A conformal image of the disc, of degree 7

The region is the image of |z| < 1 under f = z + z²/3 + 2z³/9 + z⁴/6 + 2z⁵/15 + z⁶/9 + z⁷/21. Bound the lowest eigenvalue λ of the continuum −∇² with a hard wall.

Bounds are rounded outwards (lower ones down, upper ones up). Gaps and percentages come from the printed bounds.

Here f′ = 1 + 2z/3 + 2z²/3 + 2z³/3 + 2z⁴/3 + 2z⁵/3 + z⁶/3. As (1 − z)f′ = 1 − z/3 − z⁶/3 − z⁷/3 has a positive real part, f is close-to-convex and so one-to-one (Kaplan). Pulled back to the disc, with z = r exp(iθ), the problem is −∇²ψ = λ|f′|²ψ. The area is π(1 + 2/9 + 4/27 + 1/9 + 4/45 + 2/27 + 1/63) ≤ 1.66032π, so with j = 2.4048255…, Faber–Krahn gives λ ≥ j²/1.66032 ≥ 3.483. The trial state 1 − r² gives λ ≤ 1/(1/6 + 1/54 + 1/135 + 1/270 + 2/945 + 1/756 + 1/4536) ≤ 5.002. The torsion function solves −∇²w₁ = |f′|² term by term:

source | term of w₁ | ∫source×w₁/π
1 | (1 − r²)/4 | 37/224
4r²/9 | (1 − r⁴)/36 | 0.02560
4r⁴/9 | (1 − r⁶)/81 | 0.01318
4r⁶/9 | (1 − r⁸)/144 | 0.00808
4r⁸/9 | (1 − r¹⁰)/225 | 0.00547
4r¹⁰/9 | (1 − r¹²)/324 | 0.00396
r¹²/9 | (1 − r¹⁴)/1764 | 0.00075
4r/3 × cos θ | (r − r³)/6 × cos θ | 151/4536
8r³/9 × cos θ | (r − r⁵)/27 × cos θ | 0.01163
8r⁵/9 × cos θ | (r − r⁷)/54 × cos θ | 0.00721
8r⁷/9 × cos θ | (r − r⁹)/90 × cos θ | 0.00492
8r⁹/9 × cos θ | (r − r¹¹)/135 × cos θ | 0.00358
4r¹¹/9 × cos θ | (r − r¹³)/378 × cos θ | 0.00136
4r²/3 × cos 2θ | (r² − r⁴)/9 × cos 2θ | 1/84
8r⁴/9 × cos 2θ | (r² − r⁶)/36 × cos 2θ | 0.00491
8r⁶/9 × cos 2θ | 2(r² − r⁸)/135 × cos 2θ | 0.00335
8r⁸/9 × cos 2θ | (r² − r¹⁰)/108 × cos 2θ | 0.00244
4r¹⁰/9 × cos 2θ | (r² − r¹²)/315 × cos 2θ | 0.00093
4r³/3 × cos 3θ | (r³ − r⁵)/12 × cos 3θ | 0.00522
8r⁵/9 × cos 3θ | (r³ − r⁷)/45 × cos 3θ | 0.00237
8r⁷/9 × cos 3θ | (r³ − r⁹)/81 × cos 3θ | 0.00172
4r⁹/9 × cos 3θ | (r³ − r¹¹)/252 × cos 3θ | 0.00065
4r⁴/3 × cos 4θ | (r⁴ − r⁶)/15 × cos 4θ | 0.00245
8r⁶/9 × cos 4θ | (r⁴ − r⁸)/54 × cos 4θ | 0.00118
4r⁸/9 × cos 4θ | (r⁴ − r¹⁰)/189 × cos 4θ | 0.00045
4r⁵/3 × cos 5θ | (r⁵ − r⁷)/18 × cos 5θ | 5/4536
4r⁷/9 × cos 5θ | (r⁵ − r⁹)/126 × cos 5θ | 0.00028
2r⁶/3 × cos 6θ | (r⁶ − r⁸)/42 × cos 6θ | 1/7056

The last column adds up to m₁ ≤ 0.32331. The disc with the same torsional rigidity πm₁ has a lower level (Kohler-Jobin), so λ ≥ j²/√(8m₁) ≥ 3.5959. Iterate −∇²wₙ₊₁ = |f′|²wₙ exactly, with mₙ = ∫|f′|²wₙ/π and m₀ = area/π. Then wₙ has the energy m₂ₙ₋₁/m₂ₙ, an upper bound, and the variance m₂ₙ₋₂/m₂ₙ − (m₂ₙ₋₁/m₂ₙ)². From below, Payne–Rayner's (∫ψ)² ≥ (4π/λ)∫ψ² gives λ²ⁿ⁺¹ ≥ 4/m₂ₙ, and Temple can use λ₂ ≥ 6.96, twice Faber–Krahn's bound (Krahn–Szegő).

n | m₂ₙ₋₁ | m₂ₙ | variance | Payne–Rayner | Temple | upper | Temple's gap/upper | time so far
1 | 0.3233011 | 0.08462442 | 5.024 | 3.6156 | 2.220 | 3.821 | 42% | 4 ms
2 | 0.02289508 | 0.006229721 | 0.077 | 3.6434 | 3.651 | 3.6752 | 0.66% | 30 ms
3 | 0.001697018 | 0.0004623903 | 0.00324 | 3.6512 | 3.66911 | 3.67010 | 0.027% | 0.1 s

The best mixtures of the first two, three and four iterates put λ in [3.659, 3.671], [3.669779, 3.669851] and [3.669835, 3.669837]. Against the last upper bound, Faber–Krahn is 5.1% too low, and Kohler-Jobin 2.0%.